64 particles with the Yukawa repulsion exp(−2r)/r in a periodic 2D cell

64 identical classical particles lie in a periodic cell of area 64, which is a square. They and their images interact by v(r) = exp(−2r)/r. Enclose e₀, the least value of the energy per particle e.

Bounds, including those on the frustration, are rounded outwards (lower ones down, upper ones up). Gaps come from the printed bounds.

The edges are 8, 8, and the wave exp(2πik·x) with indices (n₁ n₂) has k² = q/64, where q = n₁² + n₂². Take Ewald's split v = s + w with s = ∫ exp(−τr²) exp(−1/τ) dτ/√(πτ) over τ > π, and let a hat denote the Fourier transform. Then e = b + ½ Σ s(r) + ½ Σ m ŵ(k). The first sum is over a particle's partners and images, averaged over particles, and the second over k ≠ 0, with m = |Σ exp(2πik·x)|²/4096. The constant is b = [ŵ(0) − w(0)]/2 = 0.3650504. Both sums are nonnegative, so e₀ ≥ 0.3650.

A Bravais lattice fits if its reciprocal basis has integer indices with determinant ±64. The best found are:
basis | q | first three r (partners) | ½ Σ s | ½ Σ m ŵ | e, at most
(8 0) (4 8) | 64, 80 | 1 (2), 1.118 (4), 1.803 (4) | 0.016403 | 0.014270 | 0.395724
(8 0) (3 8) | 64, 73 | 1 (2), 1.068 (2), 1.179 (2) | 0.01682 | 0.01461 | 0.39649
(7 4) (2 −8) | 65, 68 | 1.008 (2), 1.031 (2), 1.231 (2) | 0.01745 | 0.01513 | 0.39764
(5 6) (4 −8) | 61, 80 | 0.976 (2), 1.118 (2), 1.152 (2) | 0.017497 | 0.015150 | 0.39770
The best of 304 numerical descents is lower by 3.9×10⁻⁵. A particle's nearest partners average 5.44 at 0.98–1.13, 0.13 at 1.15, 0.063 at 1.17, 0.063 at 1.18, 0.063 at 1.22 and 0.063 at 1.26, and its verified energy gives e₀ ≤ 0.395685.

Following Delsarte and Yudin, move a function g(x) = Σ g_k cos(2πk·x)/64 from the first sum to the second. Both stay nonnegative if g lies below s summed over images and g_k ≥ −ŵ(k), and the bound rises by [g₀ − g(0)]/2. Linear programs find g, and Taylor bounds on boxes prove the inequality. Gaps are relative to the 0.0306 between b and the upper bound. Unused waves have g_k = 0, so their ½ Σ m ŵ is dropped, which is listed for the best trial on the same scale. The relaxed (dual) optimum can give an unused wave an impossible m ≤ −0.002, and the first with k² < 5.5 is named.
q up to | waves | lower bound | gap | dropped | violated | seconds
20 | 68 | 0.3677 | 91% | 47% | m(4 3) = −0.35 | 0.1
41 | 136 | 0.3767 | 62% | 46% | m(6 3) = −0.39 | 0.2
68 | 220 | 0.3798 | 52% | 27% | m(6 6) = −0.017 | 0.2
137 | 436 | 0.39338 | 7.5% | under 0.1% | m(12 0) = −0.20 | 0.3
212 | 672 | 0.39380 | 6.2% | under 0.1% | m(14 5) = −0.018 | 0.7
320 | 1004 | 0.393840 | 6.0% | under 0.1% | m(15 10) = −0.032 | 1.2
So 0.393840 ≤ e₀ ≤ 0.395685.

Some waves of the best certificate, with m averaged over those related by symmetry (uncertified; 0 means zero within the solvers' tolerance):
indices | number | q | k | ŵ | ŵ + g_k | m, relaxed | m, trial
(1 0) | 4 | 1 | 0.125 | 1.14 | 1.19 | 0 | 1×10⁻⁵
(1 1) | 4 | 2 | 0.177 | 0.993 | 1.03 | 0 | 1×10⁻⁵
(2 0) | 4 | 4 | 0.250 | 0.767 | 0.799 | 0 | 2×10⁻⁶
(6 4) | 8 | 52 | 0.901 | 0.0173 | 0.00584 | 0 | 0.0040
(7 2) | 8 | 53 | 0.910 | 0.0163 | 0.00508 | 0 | 0.0001
(7 3) | 8 | 58 | 0.952 | 0.0118 | 0.0023 | 0 | 0.0048
(6 5) | 8 | 61 | 0.976 | 0.00979 | 0.0013 | 0 | 0.0052
(8 0) | 4 | 64 | 1.000 | 0.00812 | 0.00019 | 0 | 0.00085
(7 4) | 8 | 65 | 1.008 | 0.00764 | 0.00035 | 0 | 0.10
(8 1) | 8 | 65 | 1.008 | 0.00764 | 2.1×10⁻⁵ | 0 | 0.038
(8 2) | 8 | 68 | 1.031 | 0.00635 | 0 | 0.11 | 0.025
(6 6) | 4 | 72 | 1.061 | 0.00497 | 0 | 0.21 | 0.0072
(8 3) | 8 | 73 | 1.068 | 0.00468 | 0 | 0.20 | 0.070
(7 5) | 8 | 74 | 1.075 | 0.00440 | 0 | 0.15 | 0.26
(8 4) | 8 | 80 | 1.118 | 0.00307 | 0 | 0.043 | 0.025
(9 0) | 4 | 81 | 1.125 | 0.00289 | 0 | 0.17 | 0.26
(9 1) | 8 | 82 | 1.132 | 0.00273 | 0 | 0.064 | 0.030
(7 6) | 8 | 85 | 1.152 | 0.00228 | 0.00030 | 0 | 0.0032
(9 2) | 8 | 85 | 1.152 | 0.00228 | 8.8×10⁻⁵ | 0 | 0.00098
(8 5) | 8 | 89 | 1.179 | 0.00180 | 0.00049 | 0 | 0.0001
Over all waves, and from unrounded values, the trial's ½ Σ (ŵ + g_k) m is 49% of the gap, with 8% from (7 4), and its pairs' s − g is the rest.

The infinite triangular crystal has e = 0.393543. This cell provably frustrates it, by between 0.00029 and 0.0022 per particle.